Bounds from closed walks for the Hubbard model on the square lattice with flux π at n = 1

Spin-½ electrons move on an infinite two-dimensional lattice with sites A and B in each cell. Each cell's bonds, with the far end's cell offset in brackets, are of two types:
  α: A–B, B–A(1,0), with t = 1
  β: A–A(0,1), with t = 1; B–B(0,1), with t = −1
Each site has four bonds.

  H = −Σ_bonds t T_ij + Σ_sites U d_i,

with T_ij = Σ_σ (c†_iσ c_jσ + h.c.), n_i = n_i↑ + n_i↓ and d_i = n_i↑ n_i↓. Here U = 4. There is n = 1 electron per site, and e is the ground-state energy per site. What do closed walks prove about e and ⟨d⟩?

Bounds are rounded outwards (lower ones down, upper ones up). Gaps come from the printed bounds, as does the percentage after “at least”, which is rounded down.

The Langer–Mattis bound. The lattice is bipartite, so averaging over particle–hole conjugation makes every ⟨n_iσ⟩ = ½. Then b_iσ = (2n_i,−σ − 1)c_iσ has {b, b†} = 1 and ⟨{c, b†}⟩ = 0, so c and b obey Pauli's principle as two orbitals would. Since d = (c†b + b†c)/4 + n_σ/2, H is quadratic in them apart from U/4 per site, and a level ε of the hopping matrix gives the block [[ε, 0.5], [0.5, 0]] for each spin. Filling the negative levels gives
  e ≥ 1 − avg √(ε² + 1),
where avg is the mean over that matrix's spectrum. The Fermi sea in a staggered magnetic field ±Δ has ⟨d_i⟩ = ¼ − m_i², m_i being its staggered shift of ⟨n_i↑⟩. With |U|m² ≥ 2Δm − Δ²/|U|,
  e ≤ 1 + Δ²/4 − avg √(ε² + Δ²).

At wave vector k the levels solve ε² − 4 − 2 cos k₁ − 2 cos 2k₂ = 0. Let w count the walks of j steps to each site, weighted by the product of their t. Then Σw², averaged over the start, is M_2j = avg ε^2j.
  From A (and likewise B), by j:
    1: 1 on B(−1,0), A(0,−1), B, A(0,1). Σw² = 4.
    2: 4 on A; 1 on A(−1,0), A(0,−2), A(0,2), A(1,0). Σw² = 20.
    3: 5 on B(−1,0), A(0,−1), B, A(0,1); 1 on B(−2,0), B(−1,−2), A(−1,−1), A(−1,1), B(−1,2), A(0,−3), B(0,−2), B(0,2), A(0,3), A(1,−1), B(1,0), A(1,1). Σw² = 112.
    4: 20 on A; 8 on A(−1,0), A(0,−2), A(0,2), A(1,0); 2 on A(−1,−2), A(−1,2), A(1,−2), A(1,2); 1 on A(−2,0), A(0,−4), A(0,4), A(2,0). Σw² = 676.
    5: 28 on 4 sites; 10 on 8 sites; 9 on 4 sites; 2 on 8 sites; 1 on 12 sites. Σw² = 4304.
    6: 112 on A; 57 on 4 sites; 24 on 4 sites; 12 on 4 sites; 3 on 8 sites; 1 on 4 sites. Σw² = 28496.
So M_2 = 4, M_4 = 20, M_6 = 112, M_8 = 676, M_10 = 4304 and M_12 = 28496.

In x = ε², the square root has negative even derivatives and positive odd ones. So Gauss's quadrature overestimates its mean, and Radau's, with an extra node at x = 0, underestimates it.
  One Gauss node, at M_2: e ≥ 1 − √(4 + 1) ≥ −1.2361.
  One Radau node, at M_4/M_2 = 5 with weight M_2²/M_4 = 0.8, and Δ = 1.1: 1 + 0.3025 − (0.2) × 1.1 − (0.8)√(5 + 1.21) gives e ≤ −0.9110.
More nodes are zeros of the orthogonal polynomials P_(j+1) = εP_j − a_j P_(j−1), with a_j = 4, 1, 3, 5/3, 7/3, 57/35. Each sum is of weight × square root, and its bound is certified from unrounded values.
  Gauss, to M_6: x² − 8x + 12 = 0 at 2.000000 and 6.000000; 0.500000 × 1.732051 + 0.500000 × 2.645751 ≈ 2.188901, so e ≥ −1.1890.
  Radau, to M_8, Δ = 0.95: 3x² − 29x + 61 = 0 at 3.09328 and 6.57338; 0.08197 × 0.95000 + 0.58463 × 1.99894 + 0.33340 × 2.73421 ≈ 2.15810, so e ≤ −0.9324.
  Gauss, to M_10: x³ − 12x² + 39x − 28 = 0 at 1.00000, 4.00000 and 7.00000; 0.22222 × 1.41421 + 0.55556 × 2.23607 + 0.22222 × 2.82843 ≈ 2.18507, so e ≥ −1.1851.
  Radau, to M_12, Δ = 0.92: 35x³ − 477x² + 1916x − 2139 = 0 at 1.86049, 4.55231 and 7.21576; 0.04441 × 0.92000 + 0.29949 × 1.64526 + 0.48488 × 2.32351 + 0.17122 × 2.83939 ≈ 2.14638, so e ≤ −0.9347.
Walks of 16 steps give −1.1847 ≤ e ≤ −0.9351, and of 24 or 32 steps give −1.1846 ≤ e ≤ −0.9352, in <0.1 s. By Radau's rule the lower formula is at most −1.1845.

Anderson's bound instead spreads one cell of H − μN over equivalent terms of an operator h on the sites A00 B00 A01 B01 B02 A11, numbered from 1, and takes its lowest level over all particle numbers. Symmetries may change signs of c, so within a type a hopping on a bond of opposite t counts with a minus sign. Sites are named by position, so B10 is site B of cell (1,0). The best weights, at μ = 2, round to
  h = −T_34 − T_46 + T_24 + T_45 + 8 d_4 − 4 n_4.
With 0, 1, 2, … electrons the lowest levels are about 0.00, −4.83, −6.472, −6.472, −6.472, −6.472, −6.472, −6.472, −6.472, −6.472, −6.472, −4.83, 0.00. The proved minimum gives e ≥ [−6.4722 + 2 × 2]/2 = −1.2361.
Below, U varies, and the best bounds' gap is relative to |upper bound|.
U | Langer–Mattis | cluster | upper bound | gap
1 | −1.6856 | −1.7656 | −1.6651 | 1.2%
2 | −1.4899 | −1.5616 | −1.4152 | 5.3%
4 | −1.1846 | −1.2361 | −0.9352 | 27%
8 | −0.8053 | −0.8034 | −0.4921 | 63%
16 | −0.4666 | −0.4011 | −0.2488 | 61%
The cluster is better at U = 8 and 16. At large U the two formulas tend to −8/|U| and −4/|U|.

At U = 4, a matrix-product state of bond dimension 120 on independent strips improves the upper bound to −0.9505, so at least 6% of the gap between the two 32-step bounds lies on the upper side. Thus −1.1846 ≤ e ≤ −0.9505. The lower bound comes from walks of 32 steps, by a separate certificate that is not shown. Since e is concave in U with slope ⟨d⟩, the chord to U = 16 gives ⟨d⟩ ≥ (−0.4011 + 0.9505)/12 ≥ 0.045, and that to U = 0 gives ⟨d⟩ ≤ (−0.9505 + 1.9166)/4 ≤ 0.242. The bound −1.9166 at U = 0 is from the same Gauss rule. Uncertified, the lower formula's slope is 0.129, and the best trial state has 0.156.